Four particles on a line with contact forces, of masses 2, 3, 2 and 3

In the 1D continuum (ħ = 1), four particles with masses 2, 3, 2 and 3 have
H = p₁²/4 + p₂²/6 + p₃²/4 + p₄²/6 − 2δ(x₁₂) − 3δ(x₁₄) − 6δ(x₂₃) − 4δ(x₂₄).
E is the bottom of the spectrum at zero total momentum, with no exchange symmetry imposed. Here xᵢⱼ = xᵢ − xⱼ.

Final and intermediate bounds are rounded outwards (lower ones down, upper ones up). Percentage gaps come from the printed bounds.

1. Pairs. If the momentum k is conjugate to a separation x, the lowest level of ak² − gδ(x) is −g²/(4a). A sum of such terms is at least the sum of their minima, and repulsions can be dropped. If each particle splits its kinetic energy equally among its attractive pairs, they get a = 13/72, 5/24, 11/36, 5/36, and E ≥ −(4/(13/72) + 9/(5/24) + 36/(11/36) + 16/(5/36))/4 = −53334/715 ≥ −74.60.

2. Local energy. The kinks of ψ = exp(−1.2(2|x₁₂| + 3|x₁₄| + 6|x₂₃| + 5|x₂₄|)) cancel every δ. With the particles in a given order, ψ decays along each gap at a rate that sums the coefficients across it. Let Q = Σ (change of rate at a particle)²/(its mass). With rates in units of 1.2, Hψ/ψ = −0.72Q. Up to symmetry the orders are
1234: rates 5, 14, 8; Q = 5²/2 + 9²/3 + 6²/2 + 8²/3 = 473/6
1243: rates 5, 14, 6; Q = 5²/2 + 9²/3 + 8²/3 + 6²/2 = 473/6
1324: rates 5, 11, 8; Q = 5²/2 + 6²/2 + 3²/3 + 8²/3 = 329/6
1342: rates 5, 11, 13; Q = 5²/2 + 6²/2 + 2²/3 + 13²/3 = 529/6
1423: rates 5, 7, 6; Q = 5²/2 + 2²/3 + 1²/3 + 6²/2 = 193/6
1432: rates 5, 7, 13; Q = 5²/2 + 2²/3 + 6²/2 + 13²/3 = 529/6
2134: rates 13, 14, 8; Q = 13²/3 + 1²/2 + 6²/2 + 8²/3 = 577/6
2143: rates 13, 14, 6; Q = 13²/3 + 1²/2 + 8²/3 + 6²/2 = 577/6
2314: rates 13, 7, 8; Q = 13²/3 + 6²/2 + 1²/2 + 8²/3 = 577/6
2413: rates 13, 11, 6; Q = 13²/3 + 2²/3 + 5²/2 + 6²/2 = 529/6
3124: rates 6, 11, 8; Q = 6²/2 + 5²/2 + 3²/3 + 8²/3 = 329/6
3214: rates 6, 7, 8; Q = 6²/2 + 1²/3 + 1²/2 + 8²/3 = 241/6
By Barta's inequality a worst order, 2134, gives E ≥ −0.72·(577/6) = −69.24.

3. The same ψ as a trial state. An order's weight is its relative multiplicity (1 unless marked) over the product of its rates:
Σ weights = 1/560 + 1/420 + 1/440 + 1/715 + 1/210 + 1/455 + 1/1456 + 1/1092 + 1/728 + 1/858 + 1/528 + 1/336 = 1/42 ≤ 0.023810,
Σ weights·Q = (473/6)/560 + (473/6)/420 + (329/6)/440 + (529/6)/715 + (193/6)/210 + (529/6)/455 + (577/6)/1456 + (577/6)/1092 + (577/6)/728 + (529/6)/858 + (329/6)/528 + (241/6)/336 = 43/28 ≥ 1.5357,
so E ≤ −0.72·1.5357/0.023810 ≤ −46.43.

Result: −69.24 ≤ E ≤ −46.43. Relative to the trial state's total binding, 46.43, the gaps are 60.7% (equal shares) and 49.1% (local energy). Orders equivalent to 2134 hold 2.9% of ψ², and those equivalent to 1423, with the largest weight, hold 20.0%.

The same argument bounds each pair of fragments. Their largest Q add up to one of these values, each shown for one split:
234 and 1: 11²/3 + 6²/2 + 5²/3 = 200/3
134 and 2: 3²/2 + 3²/3 = 15/2
124 and 3: 7²/3 + 1²/2 + 8²/3 = 229/6
123 and 4: 2²/2 + 6²/2 + 8²/3 = 124/3
34 and 12: 2²/2 + 2²/3 = 10/3
24 and 13: 5²/3 + 5²/3 = 50/3
23 and 14: 6²/3 + 6²/2 + 3²/2 + 3²/3 = 75/2
So the break-up threshold is at least −0.72·(200/3) = −48, which is too low for −46.43 to prove binding.

Second case. Four particles with masses 2, 3, 3 and 2 have
H = p₁²/4 + p₂²/6 + p₃²/6 + p₄²/4 − 4δ(x₁₂) + δ(x₁₃) − 3δ(x₁₄) − 6δ(x₂₃) − 3δ(x₂₄) − 4δ(x₃₄).

1. Pairs. If each particle splits its kinetic energy equally among its attractive pairs, they get a = 13/72, 5/24, 5/36, 5/36, 1/6, and E ≥ −(16/(13/72) + 9/(5/24) + 36/(5/36) + 9/(5/36) + 16/(1/6))/4 = −8967/65 ≥ −137.96.

2. Local energy. The kinks of ψ = exp(−0.6(8|x₁₂| − 2|x₁₃| + 5|x₁₄| + 15|x₂₃| + 6|x₂₄| + 8|x₃₄|)) cancel every δ. With rates in units of 0.6, Hψ/ψ = −0.18Q. Up to symmetry the orders are
1234: rates 11, 24, 19; Q = 11²/2 + 13²/3 + 5²/3 + 19²/2 = 917/3
1243: rates 11, 24, 21; Q = 11²/2 + 13²/3 + 3²/2 + 21²/3 = 805/3
1324: rates 11, 36, 19; Q = 11²/2 + 25²/3 + 17²/3 + 19²/2 = 1637/3
1342: rates 11, 36, 29; Q = 11²/2 + 25²/3 + 7²/2 + 29²/3 = 1721/3
1423: rates 11, 20, 21; Q = 11²/2 + 9²/2 + 1²/3 + 21²/3 = 745/3
1432: rates 11, 20, 29; Q = 11²/2 + 9²/2 + 9²/3 + 29²/3 = 1225/3
2134: rates 29, 24, 19; Q = 29²/3 + 5²/2 + 5²/3 + 19²/2 = 1445/3
2143: rates 29, 24, 21; Q = 29²/3 + 5²/2 + 3²/2 + 21²/3 = 1333/3
2314: rates 29, 20, 19; Q = 29²/3 + 9²/3 + 1²/2 + 19²/2 = 1465/3
2413: rates 29, 36, 21; Q = 29²/3 + 7²/2 + 15²/2 + 21²/3 = 1693/3
3124: rates 21, 36, 19; Q = 21²/3 + 15²/2 + 17²/3 + 19²/2 = 1609/3
3214: rates 21, 20, 19; Q = 21²/3 + 1²/3 + 1²/2 + 19²/2 = 985/3
By Barta's inequality the worst order, 1342, gives E ≥ −0.18·(1721/3) = −103.26.

3. The same ψ as a trial state.
Σ weights = 1/5016 + 1/5544 + 1/7524 + 1/11484 + 1/4620 + 1/6380 + 1/13224 + 1/14616 + 1/11020 + 1/21924 + 1/14364 + 1/7980 = 79/54549 ≤ 0.0014483,
Σ weights·Q = (917/3)/5016 + (805/3)/5544 + (1637/3)/7524 + (1721/3)/11484 + (745/3)/4620 + (1225/3)/6380 + (1445/3)/13224 + (1333/3)/14616 + (1465/3)/11020 + (1693/3)/21924 + (1609/3)/14364 + (985/3)/7980 ≥ 0.56493,
so E ≤ −0.18·0.56493/0.0014483 ≤ −70.21.

Result: −103.26 ≤ E ≤ −70.21. Relative to the trial state's total binding, 70.21, the gaps are 96.5% (equal shares) and 47.1% (local energy). Orders equivalent to 1342 hold 6.0% of ψ², and those equivalent to 1423, with the largest weight, hold 14.9%.

The same argument bounds each pair of fragments. Their largest Q (0 for one without attraction) add up to one of these values, each shown for one split:
234 and 1: 21²/3 + 2²/2 + 23²/3 = 976/3
134 and 2: 3²/2 + 10²/3 + 13²/2 = 367/3
124 and 3: 13²/2 + 1²/2 + 14²/3 = 451/3
123 and 4: 6²/2 + 17²/3 + 23²/3 = 872/3
34 and 12: 8²/3 + 8²/2 + 8²/2 + 8²/3 = 320/3
24 and 13: 6²/3 + 6²/2 = 30
23 and 14: 15²/3 + 15²/3 + 5²/2 + 5²/2 = 175
So the break-up threshold is at least −0.18·(976/3) = −58.56, and the cluster is bound by at least 11.65.

Third case. Four particles with masses 3, 3, 2 and 2 have
H = p₁²/6 + p₂²/6 + p₃²/4 + p₄²/4 − δ(x₁₂) − 2δ(x₁₃) − 2δ(x₁₄) − 2δ(x₂₃) + δ(x₂₄) − 6δ(x₃₄).

1. Pairs. If each particle splits its kinetic energy equally among its attractive pairs, they get a = 5/36, 5/36, 13/72, 1/6, 5/24, and E ≥ −(1/(5/36) + 4/(5/36) + 4/(13/72) + 4/(1/6) + 36/(5/24))/4 = −4143/65 ≥ −63.74.

2. Local energy. The kinks of ψ = exp(−0.3(5|x₁₂| + 8|x₁₃| + 8|x₁₄| + 8|x₂₃| − 4|x₂₄| + 20|x₃₄|)) cancel every δ. With rates in units of 0.3, Hψ/ψ = −0.045Q. Up to symmetry the orders are
1234: rates 21, 20, 24; Q = 21²/3 + 1²/3 + 4²/2 + 24²/2 = 1330/3
1243: rates 21, 20, 36; Q = 21²/3 + 1²/3 + 16²/2 + 36²/2 = 2770/3
1324: rates 21, 41, 24; Q = 21²/3 + 20²/2 + 17²/3 + 24²/2 = 2194/3
1342: rates 21, 41, 9; Q = 21²/3 + 20²/2 + 32²/2 + 9²/3 = 886
1423: rates 21, 29, 36; Q = 21²/3 + 8²/2 + 7²/3 + 36²/2 = 2530/3
1432: rates 21, 29, 9; Q = 21²/3 + 8²/2 + 20²/2 + 9²/3 = 406
2134: rates 9, 20, 24; Q = 9²/3 + 11²/3 + 4²/2 + 24²/2 = 1090/3
2143: rates 9, 20, 36; Q = 9²/3 + 11²/3 + 16²/2 + 36²/2 = 2530/3
2314: rates 9, 29, 24; Q = 9²/3 + 20²/2 + 5²/3 + 24²/2 = 1570/3
2413: rates 9, 41, 36; Q = 9²/3 + 32²/2 + 5²/3 + 36²/2 = 3586/3
3124: rates 36, 41, 24; Q = 36²/2 + 5²/3 + 17²/3 + 24²/2 = 3122/3
3214: rates 36, 29, 24; Q = 36²/2 + 7²/3 + 5²/3 + 24²/2 = 2882/3
By Barta's inequality the worst order, 2413, gives E ≥ −0.045·(3586/3) = −53.79.

3. The same ψ as a trial state.
Σ weights = 1/10080 + 1/15120 + 1/20664 + 1/7749 + 1/21924 + 1/5481 + 1/4320 + 1/6480 + 1/6264 + 1/13284 + 1/35424 + 1/25056 ≤ 0.0012598,
Σ weights·Q = (1330/3)/10080 + (2770/3)/15120 + (2194/3)/20664 + 886/7749 + (2530/3)/21924 + 406/5481 + (1090/3)/4320 + (2530/3)/6480 + (1570/3)/6264 + (3586/3)/13284 + (3122/3)/35424 + (2882/3)/25056 ≥ 0.82281,
so E ≤ −0.045·0.82281/0.0012598 ≤ −29.39.

Result: −53.79 ≤ E ≤ −29.39. Relative to the trial state's total binding, 29.39, the gaps are 117% (equal shares) and 83.0% (local energy). Orders equivalent to 2413 hold 6.0% of ψ², and those equivalent to 2134, with the largest weight, hold 18.4%.

The same argument bounds each pair of fragments. Their largest Q (0 for one without attraction) add up to one of these values, each shown for one split:
234 and 1: 4²/3 + 24²/2 + 28²/2 = 2056/3
134 and 2: 28²/2 + 28²/2 = 784
124 and 3: 13²/3 + 12²/2 + 1²/3 = 386/3
123 and 4: 13²/3 + 3²/3 + 16²/2 = 562/3
34 and 12: 20²/2 + 20²/2 + 5²/3 + 5²/3 = 1250/3
24 and 13: 8²/3 + 8²/2 = 160/3
23 and 14: 8²/3 + 8²/2 + 8²/3 + 8²/2 = 320/3
So the break-up threshold is at least −0.045·784 = −35.28, which is too low for −29.39 to prove binding.